Exactly solvable pieces for the SU(4) Heisenberg model on a 3/8-depleted face-centred cubic lattice, J = (1, 1, 1)

SU(4) spins, each with four colours, sit on an infinite face-centred cubic lattice with 3/8 of its sites removed. Its 3D cell has five sites (A, B1 to B4), and B2(0,−1,0) is B2 shifted by (0,−1,0) cells. Each cell's 16 bonds form three symmetry classes:
class 1, J₁ = 1: B1–B2(0,−1,0), B1–B3(0,0,1), B2–B4(0,0,1), B3–B4(0,−1,0) (making squares)
class 2, J₂ = 1: B1–B2, B1–B3, B2–B4, B3–B4 (making squares)
class 3, J₃ = 1: A–B1, A–B1(−1,0,0), A–B2, A–B2(−1,0,0), A–B3, A–B3(−1,0,0), A–B4, A–B4(−1,0,0) (making one-dimensional strands)
H = Σ J Pᵢⱼ counts each bond once, and Pᵢⱼ swaps two sites' colours. Bound the ground-state energy per site, e.

Decimal bounds are rounded outwards (lower ones down, upper ones up). Gaps and percentages come from the printed numbers.

Let pₖ be the mean of ⟨P⟩ over class k. The classes have 4/5, 4/5 and 8/5 bonds per site, so e = (4/5)p₁ + (4/5)p₂ + (8/5)p₃. An operator inequality on a small piece, averaged over its symmetry copies, constrains p₁, p₂ and p₃ in any state. Minimizing e under such constraints gives a lower bound. A piece's sites are numbered as listed. The sum C of all swaps within a set equals Σ (column − row) over the boxes of its Young diagram, which has at most four rows, and subsets' diagrams combine by the Littlewood–Richardson rule. Diagrams are given by row lengths, in the order of the C terms.

Single bonds allow −1 ≤ p₁, p₂, p₃ ≤ 1, so e ≥ −16/5, with the optimum p = (−1, −1, −1).

Stars.
(a) On the six-arm star {B1, A, B2, B3, A(1,0,0), B2(0,−1,0), B3(0,0,1)}, P₁₂+P₁₃+P₁₄+P₁₅+P₁₆+P₁₇ = C(1…7) − C(2…7) has minimum −3, at [2³,1] [2³] (C = −6, −3), [3,2,1,1] [3,2,1] (C = −3, 0) and [4,1³] [4,1,1] (C = 0, 3), and next −2. Its bonds 1–6, 1–7 (class 1), 1–3, 1–4 (class 2) and 1–2, 1–5 (class 3) give 2p₁ + 2p₂ + 2p₃ ≥ −3, which the last optimum's −6 violates.
(b) On the eight-arm star {A, B1, B2, B3, B4, B1(−1,0,0), B2(−1,0,0), B3(−1,0,0), B4(−1,0,0)}, P₁₂+P₁₃+P₁₄+P₁₅+P₁₆+P₁₇+P₁₈+P₁₉ = C(1…9) − C(2…9) has minimum −3, at [3,3,2,1] [3,3,2] (C = −3, 0), [4,2,2,1] [4,2,2] (C = −1, 2), [4,3,1,1] [4,3,1] (C = 1, 4) and others, and next −2. Its eight bonds of class 3 give 8p₃ ≥ −3, which the last optimum's −8 violates.
By (a) and (b), e = (2/5)(2p₁ + 2p₂ + 2p₃) + (1/10)(8p₃) ≥ −6/5 − 3/10 = −3/2, now at p = (−1, −1/8, −3/8).

Simplices gain nothing, as p = (−1, −1/8, −3/8) still satisfies the one inequality kept for these pieces: p₂ + 2p₃ ≥ −3, from equal weights on the triangle {A, B1, B3}.

Complete multipartite pieces.
(c) On the complete bipartite graph of 2 + 4 sites {B1, B4, A, B2, B3, A(1,0,0)}, P₁₃+P₁₄+P₁₅+P₁₆+P₂₃+P₂₄+P₂₅+P₂₆ = C(1…6) − C(3…6) − C(1,2) has minimum −4, at [2,2,1,1] [2,2] [1,1] (C = −5, 0, −1), [3,1³] [3,1] [1,1] (C = −3, 2, −1), [2,2,1,1] [2,1,1] [2] (C = −5, −2, 1) and others, and next −3. Its bonds 1–4, 1–5, 2–4, 2–5 (class 2) and 1–3, 1–6, 2–3, 2–6 (class 3) give 4p₂ + 4p₃ ≥ −4, which the last optimum's −2 satisfies.
They gain nothing, as p = (−1, −1/8, −3/8) still satisfies all 8 inequalities kept for these pieces. The others aren't listed here.

Pieces with weighted inner bonds gain nothing, as p = (−1, −1/8, −3/8) still satisfies all 41 inequalities kept for these pieces, which aren't listed here.

Trial states give upper bounds.
A group of n sites, antisymmetrized in n colours, has P = −1 inside. Between groups of n and m sites with s colours in common, ⟨P⟩ = s/(nm).
Colour {A, B1, B2} with 1,2,3, {B3, B4, A(1,0,0)} with 2,3,4, {A(0,0,1), B3(0,0,1), B4(0,0,1)} with 1,3,4, {B1(0,0,1), B2(0,0,1), B4(0,0,2)} with 2,3,4 and {B1(0,0,2), B2(0,0,2), B3(0,0,2)} with 1,2,4, and repeat by (1,1,−1), (1,0,1) and (1,−1,0). Then p₁ = (−1 + 11 × 2/9)/12 = 13/108, p₂ = (6 × (−1) + 6 × 2/9)/12 = −7/18 and p₃ = (6 × (−1) + 17 × 2/9 + 1/3)/24 = −17/216, so e ≤ −46/135 < −0.3407.
Colour {A, B1(−1,0,0), B2(−1,0,0), B4(−1,0,0)} with 1,2,3,4, {B1, B3(0,0,1), B4(0,−1,1)} with 1,2,3, {B2, B3, B4, A(1,0,0)} with 1,2,3,4 and {A(0,0,1), B1(−1,0,1), B2(−1,0,1), B3(−1,0,1)} with 1,2,3,4, and repeat by (1,1,−1), (1,0,1) and (1,−1,0). Then p₁ = (2 × (−1) + 10 × 1/4)/12 = 1/24, p₂ = (6 × (−1) + 6 × 1/4)/12 = −3/8 and p₃ = (9 × (−1) + 15 × 1/4)/24 = −7/32, so e ≤ −37/60 < −0.6166.
Random colours have e = 4/5, and the second state gains 17/12 on that.

Each row keeps the pieces above it, except in the last column. Gaps run from the exact fractions above to the −37/60 of the second state, relative to that gain.
pieces added | inequalities kept for these pieces (the strongest for each left side) | e ≥ | gap | e ≥ from these and single bonds
single bonds | 6 | −3.2000 | 182% | −3.2000
stars | 16 | −1.5000 | 62% | −1.5000
simplices | 1 | −1.5000 | 62% | −3.2000
complete multipartite pieces | 8 | −1.5000 | 62% | −2.0000
pieces with weighted inner bonds | 41 | −1.5000 | 62% | −1.7715
The last column also rests on:
  8p₃ ≥ −4, from equal weights on the complete bipartite graph of 2 + 4 sites {A, A(1,0,0), B1, B2, B3, B4}
  12p₂ + 8p₃ ≥ −10, from weights 3 (3–5, 3–6, 4–5, 4–6) and 1 (1–3, 1–4, 1–5, 1–6, 2–3, 2–4, 2–5, 2–6) on the octahedron {A, A(1,0,0), B1, B4, B2, B3}
  2p₁ + 2p₂ + 6p₃ ≥ −5, from weights 1 (1–2, 1–3, 1–4, 1–5, 1–6, 1–7, 4–6, 4–7, 5–6, 5–7) on the 7-site piece {B1, B2(0,−1,0), B3(0,0,1), A, A(1,0,0), B2, B3}
  for complete multipartite pieces, e = (4/5)p₁ + (1/5)(4p₂ + 4p₃) + (1/10)(8p₃) ≥ −4/5 − 4/5 − 2/5 = −2
  for pieces with weighted inner bonds, e = (12/35)p₁ + (1/35)(12p₂ + 8p₃) + (8/35)(2p₁ + 2p₂ + 6p₃) ≥ −12/35 − 2/7 − 8/7 = −62/35
Of the inequalities kept in all rows together, 59 aren't printed above, as no bound in the table needs them.

So −1.5000 ≤ e ≤ −0.6166. The second state leaves slack 91/48 in (a) and 5/4 in (b). Multiplied by 2/5 and 1/10, that is 86% and 14% of the gap of 53/60. With e ≤ −37/60, single bonds and the lettered inequalities force p₁ ≤ 0.605; p₂ ≤ 0.980; −0.375 ≤ p₃ ≤ 0.615.

Varying J₃ alone also uses:
  2p₁ + 2p₂ ≥ −3, from equal weights on the four-arm star {B1, B2, B3, B2(0,−1,0), B3(0,0,1)}
The bound is then a broken line:
J₃ | optimal p | e ≥
0 to 1/2 | (−1, −1/2, 0) | −6/5
1/2 to 2 | (−1, −1/8, −3/8) | −9/10 − (3/5)J₃